A two-dimensional donor in a magnetic field B = 0.5

With a fixed charge and no spin, H = ½(p + A)² − 1/r, with A = (−0.25y, 0.25x), in effective atomic units. Enclose E, the lowest level with L_z = m = 0, in the 2D continuum.

Bounds, including intermediate ones, are rounded outwards (lower ones down, upper ones up), and each ε up to which W ≥ 0 is proved is rounded down. Gaps and percentages come from the printed numbers.

In this sector H = H₀ − 1/r with H₀ = ½p² + 0.03125r². Its transverse frequency is 0.25. Its spectrum in the sector starts at E₀ = 0.25.

Dropping the diamagnetic term leaves the Coulomb level n = 1/2, so E ≥ −2. Giving 0.498p² to the attraction puts its level n = 1/2 at −2/0.996. Then H₀ − 0.498p² starts at 0.25·√0.004 ≥ 0.015. Together, E ≥ −1.994. From above, the trial function e^(−λr) with n = 1/2 has ⟨H⟩ = 0.5λ² − 2λ + (3/64)/λ², and λ = 2 gives E ≤ −1.988.

To prove E ≥ ε, show that H − ε has no negative eigenvalue. For a share t of the kinetic energy, write H − ε = [t(p² + λ²)/2 − 1/r] + W. The bracket is diagonal in the Sturmians, which are Coulomb functions with the common exponent λ and ⟨1/r⟩ = 1. Its entries are tλn − 1, with n = radial nodes + |m| + ½, so only the first few are negative. If W ≥ 0, then W ≥ WP(PWP)⁻¹PW for any projector P (Aronszajn), and with P on a few Sturmians that leaves a finite matrix. For one function φ, with w = ⟨s, Wφ⟩ on each Sturmian s, the determinant changes sign, so that one negative eigenvalue is lifted, if ⟨φ, Wφ⟩ + Σw²/(tλn − 1) < 0. Sturmians left out of a table have w = 0.

Take t = 0.9986, λ = 2 and ε = −1.989. Then H₀ − 0.4993p² starts at 0.25·√0.0014 ≥ 0.0093541. That is at least ε + tλ²/2 = 0.0082, so W ≥ 0. For the single Sturmian φ with n = 1/2,
  Wφ = [0.0014/r − 0.011 + 0.03125r²]φ.
The table has each operator's element between s and φ at λ = 1. By scaling, w is their sum with the weights −0.011/2 = −0.0055 and 0.03125/2³ ≈ 0.0039063, plus 0.0014 for s = φ.
s (n) | overlap | r² | w | tλn − 1 | w²/(tλn − 1)
1/2 | 1/2 | 3/4 | 0.001580 | −0.0014 | −0.001783
3/2 | −1/2 | −9/4 | −0.006039 | 1.9958 | 1.827e-5
5/2 | 0 | 9/4 | 0.008789 | 3.993 | 1.935e-5
7/2 | 0 | −3/4 | −0.002930 | 5.9902 | 1.4e-6
The last column and ⟨φ, Wφ⟩ = 0.001580 add up to −1.6e-4 < 0. That lifts the bracket's only negative entry, so E ≥ −1.989.

Now P takes all Sturmians with n ≤ N. The upper bound is Rayleigh–Ritz's in the same shells, with its own λ, and both are checked in interval arithmetic.
N | functions | λ | t | lower | upper | gap/binding | seconds, given λ
1/2 | 1 | 2 | 0.9986 | −1.988431 | −1.98828 | 6.7e-5 | 0.01
3/2 | 2 | 2.2 | 0.86 | −1.9884264 | −1.9884165 | 4.4e-6 | 0.008
5/2 | 3 | 2 | 0.998 | −1.9884254 | −1.9884239 | 6.7e-7 | 0.008
The binding energy obeys 2.2384239 ≤ E₀ − E ≤ 2.2384254, and relative gaps use its lower end. The earlier lower bounds fall short of the best upper one by 0.52% (free atom), 0.25% (shared kinetic energy) and 0.026% (one-function projection). For a host like GaN (mass 0.22, permittivity 9.5) the energy unit is 66.3 meV, so this level lies about 148 meV below E₀ at 63.0 T.

At N = 1/2 and λ = 2, a small t leaves more Sturmians with tλn < 1, and a large t makes W ≥ 0 fail sooner:
t | 1/(tλ) | W ≥ 0 is proved up to ε = | lower
0.1 | 5.00 | 0.037 | none found
0.2 | 2.50 | −0.177 | none found
0.5 | 1.00 | −0.824 | −1.98879
0.9986 | 0.501 | −1.988 | −1.988431
0.9992 | 0.500 | −1.99133 | −1.99133

The best Ritz function's moments (uncertified), with the first trial's in brackets, are ⟨1/r⟩ ≈ 4.02 (4.00) and ⟨r²⟩ ≈ 0.366 (0.375).

Other levels, bounded the same way:
sector | level | lower | upper | level − E ≥ | ≤
m = −1 | 1 | −0.2773 | −0.2772 | 1.7111 | 1.7113
m = −2 | 1 | −0.1076 | −0.1075 | 1.8808 | 1.8810
m = −3 | 1 | −0.0389 | −0.0388 | 1.9495 | 1.9497

Varying B:
B | E₀ | binding at least | at most
0.175 | 0.0875 | 2.0860 | 2.0861
0.35 | 0.175 | 2.1692 | 2.1693
0.5 | 0.25 | 2.2384 | 2.2385
0.7 | 0.35 | 2.3275 | 2.3276